A sum of squares for the transverse-field Ising model on a graph of seven sites and twelve bonds

Each site has a spin ½ with Pauli matrices X, Y, Z, and a string is a product of these. Enclose the lowest eigenvalue E₀ of
  (a) H = Z₁Z₂ + Z₁Z₃ + Z₁Z₄ + Z₂Z₅ + Z₂Z₆ + Z₃Z₄ + Z₃Z₅ + Z₃Z₇ + Z₄Z₆ + Z₄Z₇ + Z₅Z₇ + Z₆Z₇ − X₁ − X₂ − X₃ − X₄ − X₅ − X₆ − X₇
  (b) H = 2Z₁Z₂ + 2Z₁Z₃ + 2Z₁Z₄ + 2Z₂Z₅ + 2Z₂Z₆ + 2Z₃Z₄ + 2Z₃Z₅ + 2Z₃Z₇ + 2Z₄Z₆ + 2Z₄Z₇ + 2Z₅Z₇ + 2Z₆Z₇ − 2X₁ − 3X₂ − 3X₃ − 3X₄ − 2X₅ − 2X₆ − 3X₇

Bounds are rounded outwards (lower ones down, upper ones up). Unless stated otherwise, percentages come from the rounded numbers as printed.

(a) Giving each term its own lowest eigenvalue, E₀ ≥ −19. The aim is to write the energy as a constant plus squares A†A, whose means cannot be negative. H is unchanged by the site permutations (1 5 6)(3 7 4) and (1 5)(4 7). Average the ground state over the group that these generate, and write ≃ between operators that then have equal means. Then H ≃ 3Z₁Z₂ + 6Z₁Z₃ + 3Z₃Z₄ − 3X₁ − X₂ − 3X₃. In A†A, two strings with real coefficients leave a cross term only if they commute, and a relative factor i reverses that. Take
  A₁ = 7 + 5Z₄Z₇ + 6Z₆Z₇ − 5X₇ + iY₅Z₇ − iY₆Z₇
    A₁†A₁ = 137 + 70Z₄Z₇ + 84Z₆Z₇ − 70X₇ + 60Z₄Z₆ − 12X₆ − 10Y₅Y₇ + 10Y₆Y₇ − 2Y₅Y₆ ≃ 137 + 70Z₃Z₄ + 144Z₁Z₃ − 70X₃ − 12X₁ − 2Y₁Y₅
  A₂ = 2 − 3X₂ + iY₁Z₂ + iZ₂Y₅ + 2iY₂Z₆
    A₂†A₂ = 19 − 12X₂ − 6Y₁Y₂ − 6Y₂Y₅ + 12Z₂Z₆ + 2Y₁Y₅ ≃ 19 − 12X₂ − 12Y₁Y₂ + 12Z₁Z₂ + 2Y₁Y₅
  A₃ = 5 + 3Z₁Z₂ − 3X₁ − iZ₁Y₂
    A₃†A₃ = 44 + 30Z₁Z₂ − 30X₁ − 6X₂ + 6Y₁Y₂
Let W = A₁†A₁ + A₂†A₂ + 2A₃†A₃, and compare it with the energy term by term:
operator | coefficient in W | in 24H
Z₁Z₂ | 12 + 2·30 = 72 | 72
Z₁Z₃ | 144 | 144
Z₃Z₄ | 70 | 72
X₁ | −12 + 2·(−30) = −72 | −72
X₂ | −12 + 2·(−6) = −24 | −24
X₃ | −70 | −72
Y₁Y₅ | −2 + 2 = 0 | 0
Y₁Y₂ | −12 + 2·6 = 0 | 0
1 | 137 + 19 + 2·44 = 244 | 0
So 24H ≃ W − 244 + 2Z₃Z₄ − 2X₃. As ⟨W⟩ ≥ 0 and no string's mean exceeds 1 in size, E₀ ≥ (−244 − 2 − 2)/24 = −31/3 ≥ −10.3334.

For an upper bound, take these blocks side by side (unnormalized, with Z = 1 on ↑):
  |↑⟩ + 4|↓⟩ on site 1, with ⟨X₁⟩ = 8/17, ⟨Z₁⟩ = −15/17
  |↑↑⟩ + 5|↑↓⟩ + |↓↓⟩ on sites 2 and 6, with ⟨X₂⟩ = ⟨X₆⟩ = 10/27, ⟨Z₂⟩ = 25/27, ⟨Z₆⟩ = −25/27, ⟨Z₂Z₆⟩ = −23/27
  4|↑↑⟩ + 3|↑↓⟩ + 3|↓↑⟩ + |↓↓⟩ on sites 3 and 4, with ⟨X₃⟩ = ⟨X₄⟩ = 6/7, ⟨Z₃⟩ = ⟨Z₄⟩ = 3/7, ⟨Z₃Z₄⟩ = −1/35
  |↑↑⟩ + |↑↓⟩ + 5|↓↑⟩ + 2|↓↓⟩ on sites 5 and 7, with ⟨X₅⟩ = 14/31, ⟨Z₅⟩ = −27/31, ⟨X₇⟩ = 22/31, ⟨Z₇⟩ = 21/31, ⟨Z₅Z₇⟩ = −21/31
A term's mean is the product of its parts' means in the blocks. This gives ⟨H⟩ = (−15/17)·(25/27) + (−15/17)·(3/7) + (−15/17)·(3/7) + (25/27)·(−27/31) − 23/27 − 1/35 + (3/7)·(−27/31) + (3/7)·(21/31) + (3/7)·(−25/27) + (3/7)·(21/31) − 21/31 + (−25/27)·(21/31) − 8/17 − 10/27 − 6/7 − 6/7 − 14/31 − 10/27 − 22/31 ≤ −8.8411.

Hence −10.3334 ≤ E₀ ≤ −8.8411, a gap of 17% of the trial energy's depth below the spectrum's mean (at 0). Numerically (uncertified) E₀ ≈ −9.3614, so the lower bound has 65% of the slack. Of the unrounded lower bound's slack in the ground state, in shares rounded to add up, the squares in turn hold 60%, 7%, 23%, and the leftover terms 10%.

(b) Term by term, E₀ ≥ −42. Average as before. Then H ≃ 6Z₁Z₂ + 12Z₁Z₃ + 6Z₃Z₄ − 6X₁ − 3X₂ − 9X₃. Take
  A₁ = 8 + 2Z₃Z₇ + 2Z₄Z₇ + 4Z₅Z₇ + 4Z₆Z₇ − 6X₇ − iY₅Z₇ − 2Z₁Z₇
    A₁†A₁ = 145 + 32Z₃Z₇ + 32Z₄Z₇ + 64Z₅Z₇ + 64Z₆Z₇ − 96X₇ − 32Z₁Z₇ + 8Z₃Z₄ + 16Z₃Z₅ + 16Z₃Z₆ − 8Z₁Z₃ + 16Z₄Z₅ + 16Z₄Z₆ − 8Z₁Z₄ + 32Z₅Z₆ − 8X₅ − 16Z₁Z₅ − 16Z₁Z₆ + 12Y₅Y₇ ≃ 145 + 72Z₃Z₄ + 144Z₁Z₃ − 96X₃ − 8X₁ + 12Y₁Y₃
  A₂ = 5 + 2Z₂Z₆ − 4X₆ + iZ₆Y₇ − Z₅Z₆
    A₂†A₂ = 47 + 20Z₂Z₆ − 40X₆ − 10Z₅Z₆ − 4Z₂Z₅ − 8Y₆Y₇ ≃ 47 + 16Z₁Z₂ − 40X₁ − 10Z₁Z₅ − 8Y₁Y₃
  A₃ = Z₁ + 4Z₂ + Z₅ + 2Z₆ − 3iY₂
    A₃†A₃ = 31 + 8Z₁Z₂ + 2Z₁Z₅ + 4Z₁Z₆ + 8Z₂Z₅ + 16Z₂Z₆ − 24X₂ + 4Z₅Z₆ ≃ 31 + 32Z₁Z₂ + 10Z₁Z₅ − 24X₂
Let W = 2A₁†A₁ + 3A₂†A₂ + 3A₃†A₃:
operator | in W | in 24H
Z₁Z₂ | 3·16 + 3·32 = 144 | 144
Z₁Z₃ | 2·144 = 288 | 288
Z₃Z₄ | 2·72 = 144 | 144
X₁ | 2·(−8) + 3·(−40) = −136 | −144
X₂ | 3·(−24) = −72 | −72
X₃ | 2·(−96) = −192 | −216
Y₁Y₃ | 2·12 + 3·(−8) = 0 | 0
Z₁Z₅ | 3·(−10) + 3·10 = 0 | 0
1 | 2·145 + 3·47 + 3·31 = 524 | 0
So 24H ≃ W − 524 − 8X₁ − 24X₃. Thus E₀ ≥ (−524 − 8 − 24)/24 = −139/6 ≥ −23.1667.

For an upper bound, take these blocks side by side:
  2|↑↑⟩ + |↑↓⟩ + 7|↓↑⟩ + 2|↓↓⟩ on sites 1 and 2, with ⟨X₁⟩ = ⟨X₂⟩ = 16/29, ⟨Z₁⟩ = −24/29, ⟨Z₂⟩ = 24/29, ⟨Z₁Z₂⟩ = −21/29
  3|↑↑⟩ + 2|↑↓⟩ + 2|↓↑⟩ + |↓↓⟩ on sites 3 and 4, with ⟨X₃⟩ = ⟨X₄⟩ = 8/9, ⟨Z₃⟩ = ⟨Z₄⟩ = 4/9, ⟨Z₃Z₄⟩ = 1/9
  |↑↑⟩ + |↑↓⟩ + 4|↓↑⟩ + 2|↓↓⟩ on sites 5 and 7, with ⟨X₅⟩ = ⟨Z₇⟩ = 6/11, ⟨Z₅⟩ = −9/11, ⟨X₇⟩ = 9/11, ⟨Z₅Z₇⟩ = −6/11
  |↑⟩ + 4|↓⟩ on site 6, with ⟨X₆⟩ = 8/17, ⟨Z₆⟩ = −15/17
This gives ⟨H⟩ = 2·(−21/29) + 2·(−24/29)·(4/9) + 2·(−24/29)·(4/9) + 2·(24/29)·(−9/11) + 2·(24/29)·(−15/17) + 2·(1/9) + 2·(4/9)·(−9/11) + 2·(4/9)·(6/11) + 2·(4/9)·(−15/17) + 2·(4/9)·(6/11) + 2·(−6/11) + 2·(−15/17)·(6/11) − 2·(16/29) − 3·(16/29) − 3·(8/9) − 3·(8/9) − 2·(6/11) − 2·(8/17) − 3·(9/11) ≤ −20.6859.

Hence −23.1667 ≤ E₀ ≤ −20.6859, a gap of 12% of the trial energy's depth below the spectrum's mean (at 0). Numerically E₀ ≈ −21.9367, so the upper bound has 50% of the slack. The squares hold 45%, 25%, 13%, and the leftover terms 17%.